The one-dimensional exponential model of [Li–H–He–H]³⁺

Four electrons on a continuous line repel by w(r) = exp(−r/2), in atomic units. Fixed nuclei of charges 3, 1, 2 and 1 at x = −4.5, −1.5, 1.5 and 4.5 attract each with v(x) = −3 exp(−|x + 4.5|/2) − exp(−|x + 1.5|/2) − 2 exp(−|x − 1.5|/2) − exp(−|x − 4.5|/2). E is the lowest singlet, and E′ the lowest triplet. Nuclear repulsion is not included.

Bounds, including those on v, orbital energies and Onsager's cost, are rounded outwards (lower ones down, upper ones up). Gaps and the percentage recovered come from the printed numbers.

Cutting the line at ±12 with Neumann conditions can only lower E, and v ≥ −0.079 outside. With one, two, three or four electrons out there, their repulsion dropped and the rest bounded as below, the energy is at least −6.062 − 0.079 = −6.141, −4.354 − 2 × 0.079 = −4.512, −2.448 − 3 × 0.079 = −2.685 or −4 × 0.079 = −0.316. So a lower bound for |x| < 12 holds on the whole line, up to −6.141.

At the nuclei, v(−4.5) = −3 − exp(−1.5) − 2 exp(−3) − exp(−4.5) = −3.334, v(−1.5) = −3 exp(−1.5) − 1 − 2 exp(−1.5) − exp(−3) = −2.165, v(1.5) = −3 exp(−3) − exp(−1.5) − 2 − exp(−1.5) = −2.596 and v(4.5) = −3 exp(−4.5) − exp(−3) − 2 exp(−1.5) − 1 = −1.529. Inside the cuts, orbitals 1 to 6 have energies of at least −2.448, −1.988, −1.770, −1.402, −1.189, −0.925. Dropping w gives E ≥ −2 × 2.448 − 2 × 1.988 = −8.872.

Onsager: w is positive definite, so the four electrons with countercharges 1.4, 0.6, 1.1 and 0.3 at −4.5, −1.5, 1.5 and 4.5 have energy ≥ 0, self-terms included. In place of their repulsion, v becomes −1.6 exp(−|x + 4.5|/2) − 0.4 exp(−|x + 1.5|/2) − 0.9 exp(−|x − 1.5|/2) − 0.7 exp(−|x − 4.5|/2), at a cost of ½(4 + 1.4² + 0.6² + 1.1² + 0.3²)w(0) + 1.83w(3) + 1.72w(6) + 0.42w(9) ≤ 4.309. The new levels inside the cuts give E ≥ −2 × 1.178 − 2 × 0.906 − 4.309 = −8.477, recovering 25% of w's effect (about 1.57).

A preliminary trial state gives E ≤ −7.29. Bazley's inequality w ≥ P[P(w + c)⁻¹P]⁻¹P − c holds for any projection P and shift c > 0. If P keeps the orbital products with energy under the cutoff −7.29 + 6c, all others stay at or above −7.29, and a finite matrix gives the bound. Projected singly, the pairs in the orbitals (1,1,2,2), even or odd under exchange, would trade means for harmonic means:
pair | number | ⟨w⟩ | 1/⟨1/(w + 0.02)⟩ − 0.02
(1,1) even | 1 | 0.684 | 0.607
(1,2) odd | 3 | 0.110 − 0.006 ≈ 0.104 | 0.067
(1,2) even | 1 | 0.110 + 0.006 ≈ 0.116 | 0.068
(2,2) even | 1 | 0.555 | 0.374
First order is about −8.872 + 0.684 + 3 × 0.104 + 0.116 + 0.555 ≈ −7.205. The cutoff −7.17 keeps 29 singlets and gives −7.348. The best trial state's main configurations in the first eight orbitals have these uncertified weights.
orbitals | energy | in that matrix's lowest state | in the best trial state
(1,1,2,2) | −2 × 2.448 − 2 × 1.988 = −8.872 | 0.8788 | 0.8682
(1,1,2,3) | −2 × 2.448 − 1.988 − 1.770 = −8.654 | 0.0507 | 0.0433
(1,1,2,5) | −2 × 2.448 − 1.988 − 1.189 = −8.073 | 0.0283 | 0.0338
(1,1,2,4) | −2 × 2.448 − 1.988 − 1.402 = −8.286 | 0.0201 | 0.0190
(1,1,2,6) | −2 × 2.448 − 1.988 − 0.925 = −7.809 | 0.0028 | 0.0045
(1,1,4,4) | −2 × 2.448 − 2 × 1.402 = −7.700 | 0.0023 | 0.0033
(1,2,2,4) | −2.448 − 2 × 1.988 − 1.402 = −7.826 | 0.0036 | 0.0030
all others | – | 0.0134 | 0.0249

Rayleigh–Ritz with walls at ±12 gives upper bounds, and gaps are relative to w's effect, 1.57.
c | cutoff | Neumann states | lower | upper | gap | time
0.02 | −7.17 | 29 | −7.348 | −7.288 | 3.8% | 40 ms
0.15 | −6.39 | 92 | −7.319 | −7.296 | 1.5% | 60 ms
0.3 | −5.49 | 268 | −7.3092 | −7.2993 | 0.63% | 0.10 s
0.5 | −4.29 | 818 | −7.3052 | −7.3003 | 0.31% | 0.36 s
At the fixed cutoff −5.49, c = 0.015 gives −7.3164, c = 0.15 gives −7.3116, c = 0.3 gives −7.3092 and c = 0.33 gives only the omitted states' −5.49 − 6 × 0.33 = −7.47. Altogether −7.3052 ≤ E ≤ −7.3003.

The same method encloses the other state.
state | bound without w (inside the cuts) | main orbitals and weight | lower | upper | minus E
lowest triplet | −8.654 | (1,1,2,3), 65% | −7.0939 | −7.0899 | [0.2064, 0.2153]

Moving the four nuclei gives:
spacings | nuclear repulsion | that plus E | E′ − E
2, 2, 2 | 7w(2) + 7w(4) + 3w(6) = 3.6719 | [−5.1584, −5.1538] | [0.3425, 0.3554]
2.5, 2.5, 2.5 | 7w(2.5) + 7w(5) + 3w(7.5) = 2.6507 | [−5.2981, −5.2934] | [0.2575, 0.2704]
3, 3, 3 | 7w(3) + 7w(6) + 3w(9) = 1.94375 | [−5.3615, −5.3565] | [0.2064, 0.2153]
3.5, 3.5, 3.5 | 7w(3.5) + 7w(7) + 3w(10.5) = 1.4435 | [−5.395, −5.383] | [0.1652, 0.1863]
4.5, 4.5, 4.5 | 7w(4.5) + 7w(9) + 3w(13.5) = 0.8191 | [−5.414, −5.401] | [0.1207, 0.1433]
The total falls at each step outwards.